BH₃⁷⁺ as a kite: a lower bound from the local energy, built term by term

An electron moves around these fixed nuclei, with positions (x, y, z) in bohr:
  1: charge 5 at (0.01, 0, 0)
  2: charge 1 at (−0.566, 0, 0)
  3: charge 1 at (−0.374, 0.192, 0)
  4: charge 1 at (−0.374, −0.192, 0)
E is the ground-state energy. In atomic units, without the constant repulsion between the nuclei, H = −∇²/2 + V, where V is the sum over the nuclei of −(charge)/(distance from the nucleus). Write Δ for ∇².
A variational calculation with many Gaussians gives E ≈ −19.067 (computed). The task is to prove a lower bound without a basis set.

Terms that are alike share a coefficient, and are written as sums:
  Σ is over all the nuclei
  Σ_A is over nucleus 1
  Σ_B is over nucleus 2
  Σ_C is over nuclei 3 and 4
  Σ_K is over the pairs (2, 3) and (2, 4), 0.27 apart
  Σ_L is over the pair (3, 4), 0.38 apart
  Σ_M is over the pairs (1, 3) and (1, 4), 0.43 apart
  Σ_N is over the pair (1, 2), 0.58 apart
Inside a sum, a is the electron's distance from the first nucleus and b from the second. So |∇a| = 1 and Δa = 2/a, and c = ∇a·∇b is the cosine of the angle between the directions to the two nuclei. Also r² = x² + y² + z².

The local energy of φ = exp(−S) is
  W = Hφ/φ = V + ΔS/2 − |∇S|²/2.
For any state ψ, integration by parts gives ⟨ψ|H − W|ψ⟩ = ∫|∇ψ − ψ∇φ/φ|²/2 ≥ 0, so E ≥ inf W (Barta's inequality). Here S must be finite inside the region. It may have cusps, but no kink across a surface, which would add a delta function to W. W is concave in the coefficients of S, so optimizing them is a convex problem with one constraint for each configuration, and only a few constraints are active. Adding a multiple of f to S changes W at the rate Δf/2 − ∇S·∇f. It can raise the best bound by at most its coefficient times the sum of these rates, weighted by the active constraints' Lagrange multipliers. Limits are for ε → 0⁺. Where W diverges, the constraint is that its leading coefficient is not negative, and the rates are those of that coefficient. The rates use the printed coefficients. Multipliers and optimized values are only computed. The multipliers add up to 1, apart from those where W diverges, and negligible ones are left out. “Proved” means that W ≥ the bound was verified for all configurations by interval arithmetic on boxes, with 1/r as a coordinate far away, and with each pole bounded through its coefficient. Proved bounds are rounded down, and the gaps and their percentages come from the bounds and E as printed.

Start with S = α Σ_A(a) + β Σ_B(a) + γ Σ_C(a), a product of orbitals on all the nuclei. W's poles at the nuclei must not be negative, so α ≥ 5, β ≥ 1 and γ ≥ 1. But far away all the ∇a are parallel, so |∇S|² tends to at least 64, and the best bound is only −32. S needs each cusp only near its own nucleus.

Each new term comes from a scan of simple ones, with additive constants sized from the variational calculation. Every candidate in turn is added, with all the coefficients roughly optimized, and one is picked by how close its bound comes to the computed E, with a penalty for a long formula. The other candidates shown are sampled afterwards, favouring those that gain, but leaving out any that beat it or nearly tie. Pairs of the candidates shown are tried too, though some may be skipped. A pair is kept only if it looks clearly better than those tried that include the term picked and have no tiny coefficient. The search also tries dropping a term that it added earlier. These tries are reported only when they are adopted.

Round 1. About 350 candidates are tried for a term δf, including these:
  f = Σ_K((a − b)²), Δf = Σ_K(12 − 4a/b − 4b/a − 4c).
  f = ln(10 Σ_A(exp(−2.5a)) + Σ_B(exp(−2.5a)) + Σ_C(exp(−2.5a))).
  f = ln(Σ(1/(0.3 + a²))), for which, with m for the sum, ∇m = Σ((−2a/(0.3 + a²)²)∇a), Δm = Σ(8a²/(0.3 + a²)³ − 6/(0.3 + a²)²) and Δf = Δm/m − |∇m|²/m².
  f = x²y²/(0.05 + r²)², Δf = 2x²/(0.05 + r²)² + 2y²/(0.05 + r²)² − 44x²y²/(0.05 + r²)³ + 24r²x²y²/(0.05 + r²)⁴.
With all the coefficients optimized again:
  f | best δ | bound
  Σ_K((a − b)²) | −1.2 | −25.18
  ln(10 Σ_A(exp(−2.5a)) + Σ_B(exp(−2.5a)) + Σ_C(exp(−2.5a))) | −2.0 | −19.42
  ln(Σ(1/(0.3 + a²))) | no gain (meaning under about 1% of what is left to gain)
  x²y²/(0.05 + r²)² | no gain
Keep ln(10 Σ_A(exp(−2.5a)) + Σ_B(exp(−2.5a)) + Σ_C(exp(−2.5a))), so that S = α Σ_A(a) + β Σ_B(a) + γ Σ_C(a) + δ ln(10 Σ_A(exp(−2.5a)) + Σ_B(exp(−2.5a)) + Σ_C(exp(−2.5a))).
With δ = −2.03, γ = 0.08, β = −0.01 and α = 0.42, E ≥ −19.44 is proved, which leaves a gap of 0.37 to the computed E.
At the optimum, the active constraints are:
  (1) (−0.08, 0, 0.22), 0.24 from nucleus 1: multiplier 0.72
  (2) (0.12, 0, 0), 0.11 from nucleus 1: multiplier 0.2
  (3) (−0.43, 0.26, 0), 0.088 from nucleus 3: multiplier 0.08

Round 2. About 320 candidates are tried for a term ηf, including these:
  f = ln(Σ_A(exp(−4a)) + 2 Σ_B(exp(−4a)) + Σ_C(exp(−4a))).
  f = Σ_L(ln(0.2 + (a − b)²)), Δf = Σ_L(4(a − b)/(a(0.2 + (a − b)²)) − 4(a − b)/(b(0.2 + (a − b)²)) + 4(1 − c)/(0.2 + (a − b)²) + 8(a − b)²(c − 1)/(0.2 + (a − b)²)²).
  f = Σ_M(ln(a + b)), Δf = Σ_M(2/(a(a + b)) + 2/(b(a + b)) − 2(1 + c)/(a + b)²).
  f = Σ_M(1/(a + b)), Δf = Σ_M(−2/(a(a + b)²) − 2/(b(a + b)²) + 4(1 + c)/(a + b)³).
With all the coefficients optimized again:
  f | rates at (1), (2), (3) | weighted sum | best η | bound
  ln(Σ_A(exp(−4a)) + 2 Σ_B(exp(−4a)) + Σ_C(exp(−4a))) | 2.9, −3.3, −9.9 | 0.64 | no gain
  Σ_L(ln(0.2 + (a − b)²)) | 4.3, 2.6, −18 | 2.2 | 0.018 | −19.40
  Σ_M(ln(a + b)) | −6.0, −9.0, −6.3 | −6.6 | −0.043 | −19.18
  Σ_M(1/(a + b)) | 18, 29, 17 | 20 | 0.011 | −19.23
Keep Σ_M(ln(a + b)), so that S = α Σ_A(a) + β Σ_B(a) + γ Σ_C(a) + δ ln(10 Σ_A(exp(−2.5a)) + Σ_B(exp(−2.5a)) + Σ_C(exp(−2.5a))) + η Σ_M(ln(a + b)).
With η = −0.043, δ = −2.05, γ = 0.135, β = 0.03 and α = 0.508, E ≥ −19.182 is proved, which leaves a gap of 0.12.
At the optimum, the active constraints are:
  (1) (−0.07, 0, 0.29), 0.30 from nucleus 1: multiplier 0.9
  (2) (−0.09, 0, 0), 0.10 from nucleus 1: multiplier 0.05
  (3) (−0.44, 0.32, 0), 0.14 from nucleus 3: multiplier 0.05
  (4) (0.01 + ε, 0, 0), on nucleus 1: εW → α − 2.29δ + 4.66η − 5 (to three digits), multiplier 1.4
  (5) (ε − 0.374, 0.192, 0), on nucleus 3: εW → γ − 0.471δ + 2.33η − 1 (to three digits), multiplier 0.62

Round 3. About 310 candidates are tried for a term ζf, including these:
  f = ln(Σ_A(exp(−4a)) + Σ_B(exp(−4a)) + 0.5 Σ_C(exp(−4a))).
  f = Σ_M(1/(a + b)).
  f = Σ_M(b/(0.1 + a)), Δf = Σ_M(2/(b(0.1 + a)) − 2b/(a(0.1 + a)²) − 2c/(0.1 + a)² + 2b/(0.1 + a)³).
  f = Σ_L((a − b)²), Δf = Σ_L(12 − 4a/b − 4b/a − 4c).
With all the coefficients optimized again:
  f | rates at (1), (2), (3), (4), (5) | weighted sum | best ζ | bound
  ln(Σ_A(exp(−4a)) + Σ_B(exp(−4a)) + 0.5 Σ_C(exp(−4a))) | 7.6, −17, 1.1, −3.1, −1.8 | 0.59 | 0.040 | −19.168
  Σ_M(1/(a + b)) | 21.4, −117, 21.7, −10.9, −5.43 | −4.1 | −0.011 | −19.138
  Σ_M(b/(0.1 + a)) | 16, 89, 2.7, −86, 1.9 | −100 | −0.00010 | −19.175
  Σ_L((a − b)²) | 0.69, 1.3, −3.1, 0, −0.77 | 0.054 | no gain
Keep Σ_M(1/(a + b)), so that S = α Σ_A(a) + β Σ_B(a) + γ Σ_C(a) + δ ln(10 Σ_A(exp(−2.5a)) + Σ_B(exp(−2.5a)) + Σ_C(exp(−2.5a))) + η Σ_M(ln(a + b)) + ζ Σ_M(1/(a + b)).
With ζ = −0.011, η = −0.081, δ = −2.05, γ = 0.164, β = 0.04 and α = 0.568, E ≥ −19.141 is proved, which leaves a gap of 0.074.
At the optimum, the active constraints are:
  (1) (−0.027, 0.112, 0), 0.12 from nucleus 1: multiplier 0.413
  (2) (−0.47, 0.41, 0), 0.24 from nucleus 3: multiplier 0.29
  (3) (0, 0, 0.3), 0.30 from nucleus 1: multiplier 0.29
  (4) (0.06, 0, 0), 0.050 from nucleus 1: multiplier 0.005
  (5) (−0.378, 0.2, 0), 0.0089 from nucleus 3: multiplier 0.002

Round 4. About 310 candidates are tried for a term κf, including these:
  f = ln(Σ(1/(0.3 + a²))).
  f = Σ_L(1/(0.2 + ab)), Δf = Σ_L(−2a/(b(0.2 + ab)²) − 2b/(a(0.2 + ab)²) − 2c/(0.2 + ab)² + 2a²/(0.2 + ab)³ + 2b²/(0.2 + ab)³ + 4abc/(0.2 + ab)³).
  f = ln(30 Σ_A(exp(−10a)) + Σ_B(exp(−10a)) + Σ_C(exp(−10a))).
  f = (x³ − 3xy²)/(0.2 + r²)³, Δf = −54x³/(0.2 + r²)⁴ + 162xy²/(0.2 + r²)⁴ + 48r²x³/(0.2 + r²)⁵ − 144r²xy²/(0.2 + r²)⁵.
  f = x/√(0.05 + r²), Δf = 3r²x/((0.05 + r²)²√(0.05 + r²)) − 5x/((0.05 + r²)√(0.05 + r²)).
  f = Σ_K(ab/(1 + a + b)), Δf = Σ_K(2a/(b(1 + a + b)) + 2b/(a(1 + a + b)) + 2c/(1 + a + b) − 2a(2 + c)/(1 + a + b)² − 2b(2 + c)/(1 + a + b)² + 4ab(1 + c)/(1 + a + b)³).
  f = x/√(0.02 + r²), Δf = 3r²x/((0.02 + r²)²√(0.02 + r²)) − 5x/((0.02 + r²)√(0.02 + r²)).
With all the coefficients optimized again:
  f | rates at (1), (2), (3), (4), (5) | weighted sum | best κ | bound
  ln(Σ(1/(0.3 + a²))) | −4.21, 2.83, 2.74, 0.767, −3.44 | −0.13 | no gain
  Σ_L(1/(0.2 + ab)) | −9.0, 21, 13, 22, −1000 | 4.3 | 0.0020 | −19.135
  ln(30 Σ_A(exp(−10a)) + Σ_B(exp(−10a)) + Σ_C(exp(−10a))) | −36, 24, 20, −140, −700 | −4.2 | −0.0065 | −19.116
  (x³ − 3xy²)/(0.2 + r²)³ | −23, −13, 0, −10, −7.7 | −13 | −0.000077 | −19.137
  x/√(0.05 + r²) | 6.2, 1.4, −1.4, −34, 4.8 | 2.4 | 0.0020 | −19.134
  Σ_K(ab/(1 + a + b)) | 1.7, −0.87, −1.0, −2.5, 24 | 0.20 | 0.092 | −19.130
  x/√(0.02 + r²) | 11, 1.0, −1.6, −68, 4.1 | 4.0 | 0.0010 | −19.135
Keep ln(30 Σ_A(exp(−10a)) + Σ_B(exp(−10a)) + Σ_C(exp(−10a))), so that S = α Σ_A(a) + β Σ_B(a) + γ Σ_C(a) + δ ln(10 Σ_A(exp(−2.5a)) + Σ_B(exp(−2.5a)) + Σ_C(exp(−2.5a))) + η Σ_M(ln(a + b)) + ζ Σ_M(1/(a + b)) + κ ln(30 Σ_A(exp(−10a)) + Σ_B(exp(−10a)) + Σ_C(exp(−10a))).
With κ = −0.007, ζ = −0.013, η = −0.087, δ = −1.99, γ = 0.164, β = 0.058 and α = 0.647, E ≥ −19.118 is proved, which leaves a gap of 0.051.
At the optimum, the active constraints are:
  (1) (−0.1, 0, 0.37), 0.39 from nucleus 1: multiplier 0.34
  (2) (−0.13, 0.11, 0.07), 0.19 from nucleus 1: multiplier 0.25
  (3) (−0.49, 0.45, 0), 0.28 from nucleus 3: multiplier 0.18
  (4) (0.08, 0, 0), 0.070 from nucleus 1: multiplier 0.16
  (5) (−0.23, 0.13, 0), 0.16 from nucleus 3: multiplier 0.07

Round 5. About 300 candidates are tried for a term νf, including these:
  f = Σ_N(ln(0.2 + (a − b)²)), Δf = Σ_N(4(a − b)/(a(0.2 + (a − b)²)) − 4(a − b)/(b(0.2 + (a − b)²)) + 4(1 − c)/(0.2 + (a − b)²) + 8(a − b)²(c − 1)/(0.2 + (a − b)²)²).
  f = Σ_M(b/(1 + a)), Δf = Σ_M(2/(b(1 + a)) − 2b/(a(1 + a)²) − 2c/(1 + a)² + 2b/(1 + a)³).
  f = ln(Σ_A(exp(−6a)) + 10 Σ_B(exp(−6a)) + Σ_C(exp(−6a))).
  f = Σ_N((a − b)³), Δf = Σ_N(−6a²/b + 30a + 6b²/a − 30b − 12ac + 12bc).
  f = Σ_N(b/(1 + a)), Δf = Σ_N(2/(b(1 + a)) − 2b/(a(1 + a)²) − 2c/(1 + a)² + 2b/(1 + a)³).
  f = Σ_B(ln(0.02 + a²)), Δf = Σ_B(6/(0.02 + a²) − 4a²/(0.02 + a²)²).
  f = Σ_C(1/(0.05 + a²)), Δf = Σ_C(8a²/(0.05 + a²)³ − 6/(0.05 + a²)²).
With all the coefficients optimized again:
  f | rates at (1), (2), (3), (4), (5) | weighted sum | best ν | bound
  Σ_N(ln(0.2 + (a − b)²)) | 6.0, 11, −1.5, −28, 18 | 1.3 | 0.0020 | −19.114
  Σ_M(b/(1 + a)) | −1.0, 7.2, −2.3, −14, 10 | −0.49 | −0.036 | −19.111
  ln(Σ_A(exp(−6a)) + 10 Σ_B(exp(−6a)) + Σ_C(exp(−6a))) | 13, −8.7, 12, −28, −22 | −1.6 | −0.0026 | −19.113
  Σ_N((a − b)³) | −0.99, −2.9, 0.30, 13, −0.96 | 1.0 | 0.0082 | −19.112
  Σ_N(b/(1 + a)) | 0.076, 3.4, −0.47, −9.0, 4.1 | −0.36 | −0.056 | −19.110
  Σ_B(ln(0.02 + a²)) | −5.8, 11, −10, −14, 17 | −2.1 | −0.0018 | −19.114
  Σ_C(1/(0.05 + a²)) | 86, −130, 180, 130, −480 | 16 | 0.00010 | −19.115
Keep Σ_N(b/(1 + a)), so that S = α Σ_A(a) + β Σ_B(a) + γ Σ_C(a) + δ ln(10 Σ_A(exp(−2.5a)) + Σ_B(exp(−2.5a)) + Σ_C(exp(−2.5a))) + η Σ_M(ln(a + b)) + ζ Σ_M(1/(a + b)) + κ ln(30 Σ_A(exp(−10a)) + Σ_B(exp(−10a)) + Σ_C(exp(−10a))) + ν Σ_N(b/(1 + a)).
With ν = −0.06, κ = −0.009, ζ = −0.012, η = −0.083, δ = −1.93, γ = 0.1875, β = 0.0764 and α = 0.7183, E ≥ −19.112 is proved, which leaves a gap of 0.045.
At the optimum, the active constraints are:
  (1) (0.2, 0, 0), 0.19 from nucleus 1: multiplier 0.33
  (2) (−0.12, 0, 0.1), 0.16 from nucleus 1: multiplier 0.2
  (3) (−0.22, 0, 0), 0.23 from nucleus 1: multiplier 0.18
  (4) (−0.51, 0.44, 0), 0.28 from nucleus 3: multiplier 0.18
  (5) (0.09, 0, 0), 0.080 from nucleus 1: multiplier 0.07
  (6) (−0.34, 0.22, 0.34), 0.34 from nucleus 3: multiplier 0.04

Round 6. About 300 candidates are tried for a term τf, including these:
  f = Σ_N(ab/(0.3 + a + b)), Δf = Σ_N(2a/(b(0.3 + a + b)) + 2b/(a(0.3 + a + b)) + 2c/(0.3 + a + b) − 2a(2 + c)/(0.3 + a + b)² − 2b(2 + c)/(0.3 + a + b)² + 4ab(1 + c)/(0.3 + a + b)³).
  f = Σ_K(b/(0.1 + a)), Δf = Σ_K(2/(b(0.1 + a)) − 2b/(a(0.1 + a)²) − 2c/(0.1 + a)² + 2b/(0.1 + a)³).
  f = Σ_K(1/(a² + b²)), Δf = Σ_K(−12/(a² + b²)² + 8a²/(a² + b²)³ + 8b²/(a² + b²)³ + 16abc/(a² + b²)³).
  f = Σ_K(1/(a + b)), Δf = Σ_K(−2/(a(a + b)²) − 2/(b(a + b)²) + 4(1 + c)/(a + b)³).
  f = Σ_N((a − b)⁴), Δf = Σ_N(8(a − b)³/a − 8(a − b)³/b + 24(1 − c)(a − b)²).
  f = ln(Σ(exp(−5a))), for which, with m for the sum, ∇m = Σ((−5 exp(−5a))∇a), Δm = Σ((25 − 10/a) exp(−5a)) and Δf = Δm/m − |∇m|²/m².
With all the coefficients optimized again:
  f | rates at (1), (2), (3), (4), (5), (6) | weighted sum | best τ | bound
  Σ_N(ab/(0.3 + a + b)) | −0.61, 0.26, 0.12, −1.3, 3.7, −1.1 | −0.15 | −0.15 | −19.098
  Σ_K(b/(0.1 + a)) | −2.2, 4.7, 11, −4.7, −2.2, −4.2 | 1.0 | 0.0042 | −19.107
  Σ_K(1/(a² + b²)) | 37.3, −36.1, −194, 127, 60.6, 91.7 | 0.94 | no gain
  Σ_K(1/(a + b)) | 11.7, −13.4, −41.0, 23.3, 15.8, 16.2 | −0.25 | no gain
  Σ_N((a − b)⁴) | −3.0, 1.9, 0.36, 0.19, −8.4, 0.037 | −1.1 | −0.0043 | −19.107
  ln(Σ(exp(−5a))) | 6.5, −5.7, −12, 12, −22, 10 | −0.14 | no gain
Keep Σ_N(ab/(0.3 + a + b)), so that S = α Σ_A(a) + β Σ_B(a) + γ Σ_C(a) + δ ln(10 Σ_A(exp(−2.5a)) + Σ_B(exp(−2.5a)) + Σ_C(exp(−2.5a))) + η Σ_M(ln(a + b)) + ζ Σ_M(1/(a + b)) + κ ln(30 Σ_A(exp(−10a)) + Σ_B(exp(−10a)) + Σ_C(exp(−10a))) + ν Σ_N(b/(1 + a)) + τ Σ_N(ab/(0.3 + a + b)).
With τ = −0.15, ν = −0.15, κ = −0.007, ζ = −0.0106, η = −0.074, δ = −1.959, γ = 0.158, β = 0.187 and α = 0.6885, E ≥ −19.1 is proved, which leaves a gap of 0.033.

In all, S = 0.6885 Σ_A(a) + 0.187 Σ_B(a) + 0.158 Σ_C(a) − 1.959 ln(10 Σ_A(exp(−2.5a)) + Σ_B(exp(−2.5a)) + Σ_C(exp(−2.5a))) − 0.074 Σ_M(ln(a + b)) − 0.0106 Σ_M(1/(a + b)) − 0.007 ln(30 Σ_A(exp(−10a)) + Σ_B(exp(−10a)) + Σ_C(exp(−10a))) − 0.15 Σ_N(b/(1 + a)) − 0.15 Σ_N(ab/(0.3 + a + b))
gives E ≥ −19.1. The gap is 0.17% of the binding energy, −E.